Magnetization steps of spins 1/2 on a closed ladder of 5 rungs with crossed diagonals

All 10 sites have spin s = 1/2. H = Σ J Sᵢ·Sⱼ over 25 bonds:
J = 3 on 1–6, 2–7, 3–8, 4–9, 5–10
J = 1 on the path 1–2–…–10, 1–5, 1–7, 1–10, 2–6, 2–8, 3–7, 3–9, 4–8, 4–10, 5–9, 6–10
Bound the lowest energy E(S) of each total spin. With M the total Sᶻ, which M are provably the ground state's in H − hM?

Bounds on E(S) are rounded outwards (lower ones down, upper ones up). Gaps, steps and percentages come from the printed numbers.

The polarized state has E(5) = 20×0.25 + 5×0.75 = 8.75. A magnon Σ uᵢS⁻ᵢ lowers this by ε if εuᵢ = Σⱼ J sⱼ(uᵢ − uⱼ). Here Σⱼ J sⱼ is 3.5 on every site, which leads to ε(ε − 5)⁵(ε² − 5ε + 5)² = 0. The largest ε is 5 (5-fold). Magnons are bosons whose hard cores and SᶻSᶻ repulsion (J > 0) only raise the energy, so E(5 − k) ≥ 8.75 − 5k, and ε is the saturation field. A mode with this ε has u = 1 on {1} and −1 on {6}, and 0 elsewhere. Another lives on {3,8}. No bond joins these sets, so the bound is attained for k ≤ 2, and M jumps by at least 2 at h = 5.

For S = 2, split H − 3M into solvable pieces, whose minima add up to a lower bound. S(A) sums the spins on the sites A, and a ⊗ b → c gives the sizes of two spins and of their sum. M′ is a piece's own M:
  S₁·S₆ − M′ is least at 1/2 ⊗ 1/2 → 0: −0.75 − 1×0 = −0.75; likewise S₂·S₇, S₃·S₈, S₄·S₉ and S₅·S₁₀
  0.5 S(1,2,6,7)² − M′ is least at spin 0: 0.5×0 − 1×0 = 0; likewise S(1,5,6,10)², S(2,3,7,8)², S(3,4,8,9)² and S(4,5,9,10)²
Bonds in several pieces get their full J: 3×1 = 3 on 1–6 (and bonds equivalent by symmetry). The pieces' fields total 3×1 = 3 on every site. Subtract the squares' s(s+1) terms, 7.5. The sum is −5×0.75 − 7.5 = −11.25, so at M = S, E(S) ≥ −11.25 + 3S.

A moment bound minimizes ⟨H⟩ requiring only ⟨O†O⟩ ≥ 0 for spin polynomials O of a given degree (at degree 3, scalars and vectors on connected sites), and that S² acts as S(S+1) in the moments used. From degree 2 it also uses two facts about a sector's lowest state: ⟨[H, Sᵢ·Sⱼ×Sₖ]⟩ = 0, and ⟨[O, [H, O]]⟩ ≥ 0 for O = Σ c Sᵢ·Sⱼ. At S = 2 the sizes are 3 (<0.1 s), 18 (<0.1 s) and 46 (<0.1 s) moments. Certified bounds on E(S), with the pieces retuned for each S:
S | multiplets | magnons ≥ | pieces ≥ | degree 1 ≥ | degree 2 ≥ | degree 3 ≥ | trial ≤
4 | 9 | 3.750 | 3.750 | −1.251 | 3.474 | 3.749 | 3.750
3 | 35 | −1.250 | −1.250 | −5.251 | −1.366 | −1.251 | −1.250
2 | 75 | −6.250 | −5.250 | −8.251 | −5.337 | −5.325 | −5.249
1 | 90 | −11.250 | −8.250 | −10.251 | −8.307 | −8.251 | −8.249
0 | 42 | −16.250 | −11.250 | −11.251 | −11.251 | −11.251 | −11.249

Relative to the spectrum's width, about 8.75 + 11.249 = 19.999, the worst gaps to the trial energies are 25% for magnons (at S = 0), mere rounding for pieces, 25% for degree 1 (at S = 4), 1.4% for degree 2 (at S = 4) and 0.38% for degree 3 (at S = 2).

M = S is lowest wherever its trial energy − hS is below the lower bound − hS′ of every other spin S′. That proves these steps below saturation:
  M = 0 between h = 0 and −8.25 + 11.249 = 2.999
  M = 2 between h = −5.249 + 8.25 = 3.001 and −1.25 + 5.249 = 3.999
  M = 3 between h = −1.25 + 5.25 = 4 and 3.75 + 1.25 = 5
The widest of these, at M = 0, spans 60% of the saturation field. The table leaves M = 1 undecided.